Ground state of a quantum graph with one independent loop and four Dirichlet ends

The wires are AC, BD, BE, DF, EH, FG, HI, AO, DO, EO of length 1; AB, BH, FO of length 3. On each, the Hamiltonian is −d²/dx². At an end marked O, ψ = 0. At the vertices A to I, ψ is continuous and its outgoing slopes add up to zero. Bound the lowest level λ₁.

Bounds are rounded outwards (lower ones down, upper ones up), and the tabulated energies are rounded up. Gaps come from the printed bounds.

The total length is 19, and cutting AC, FG or HI would isolate a part from O, so rearrangement onto an interval with one free end gives λ₁ ≥ π²/1444 ≥ 0.00683.

The torsion function w solves −w″ = 1. Its vertex values, named after the vertices, obey Σ(own − neighbour's)/ℓ = Σℓ/2, summed over a vertex's wires, of lengths ℓ:

14A − 2B − 6C = 15
−A + 8B − 3D − 3E − H = 12
−2A + 2C = 1
−2B + 6D − 2F = 3
−2B + 6E − 2H = 3
−6D + 14F − 6G = 15
−2F + 2G = 1
−2B − 6E + 14H − 6I = 15
−2H + 2I = 1

So (A, B, C, D, E, F, G, H, I) = (1161, 1998, 1308, 1378, 1600, 1695, 1842, 2361, 2508)/294.

wire | ℓ | w, with x from the first end | maximum | ∫w | ∫w²
AB | 3 | 387/98 + 120x/49 − x²/2 | 6.948 at x = 120/49 | 900/49 | 114.817
AC | 1 | 387/98 + x − x²/2 | 218/49 at C | 4.282 | 18.360
BD | 1 | 333/49 − 473x/294 − x²/2 | 333/49 at B | 5.825 | 34.301
BE | 1 | 333/49 − 251x/294 − x²/2 | 333/49 at B | 6.202 | 38.624
BH | 3 | 333/49 + 281x/147 − x²/2 | 8.623 at x = 281/147 | 1200/49 | 200.635
DF | 1 | 689/147 + 232x/147 − x²/2 | 5.765 at F | 223/42 | 28.289
EH | 1 | 800/147 + 454x/147 − x²/2 | 8.031 at H | 6.820 | 47.068
FG | 1 | 565/98 + x − x²/2 | 307/49 at G | 6.099 | 37.216
HI | 1 | 787/98 + x − x²/2 | 418/49 at I | 8.364 | 69.978
AO | 1 | 387/98 − 169x/49 − x²/2 | 3.949 at A | 2.058 | 5.536
DO | 1 | 689/147 − 1231x/294 − x²/2 | 4.687 at D | 2.427 | 7.722
EO | 1 | 800/147 − 1453x/294 − x²/2 | 5.442 at E | 2.804 | 10.334
FO | 3 | 565/98 − 62x/147 − x²/2 | 5.765 at F | 534/49 | 48.236

For a positive function, the least value of −w″/w is a lower bound (Barta), so λ₁ ≥ 1/max w ≥ 0.1159. As a trial state, w gives λ₁ ≤ ∫w/∫w² ≈ 103.95/661.12, at most 0.1573.

Grounding one more vertex (ψ = 0 there) gives a lowest level of at most λ₂. The new torsion function peaks at 103/13 for A, 4 for B, 8.266 for C, 34/5 for D, 191/37 for E, 7.660 for F, 8.046 for G, 5.277 for H and 17/3 for I. With B grounded it has A = 9/4, C = 11/4, D = 5/3, E = 5/3, F = 7/2, G = 4, H = 7/2, I = 4 and peaks at G and at I, so Barta gives λ₂ ≥ 0.250.

With more digits, the energy of w is 103.946/661.115 ≈ 0.157228, and its variance is 19/661.115 − 0.157228² ≈ 0.004019. Temple's bound is 0.157228 − 0.004019/(0.25 − 0.157228), so λ₁ ≥ 0.1139, no better than Barta's 0.1159. Each further step solves −v″ = w and replaces w by v. The table gives its energy and variance, and Temple's bound both with λ₂ ≥ 0.25 and with λ₂ ≥ 0.332, which an exact count of levels proves.

step | upper | variance | lower, with 0.25 | with 0.332 | smaller gap/upper | time so far
1 | 0.1573 | 0.00402 | 0.1139 | 0.1342 | 15% | <1 ms
2 | 0.15231 | 0.00020 | 0.1502 | 0.1511 | 0.79% | 2 ms
3 | 0.15152 | 3.6×10⁻⁵ | 0.15115 | 0.15132 | 0.13% | 4 ms
4 | 0.1513709 | 6.9×10⁻⁶ | 0.151300 | 0.151332 | 0.026% | 7 ms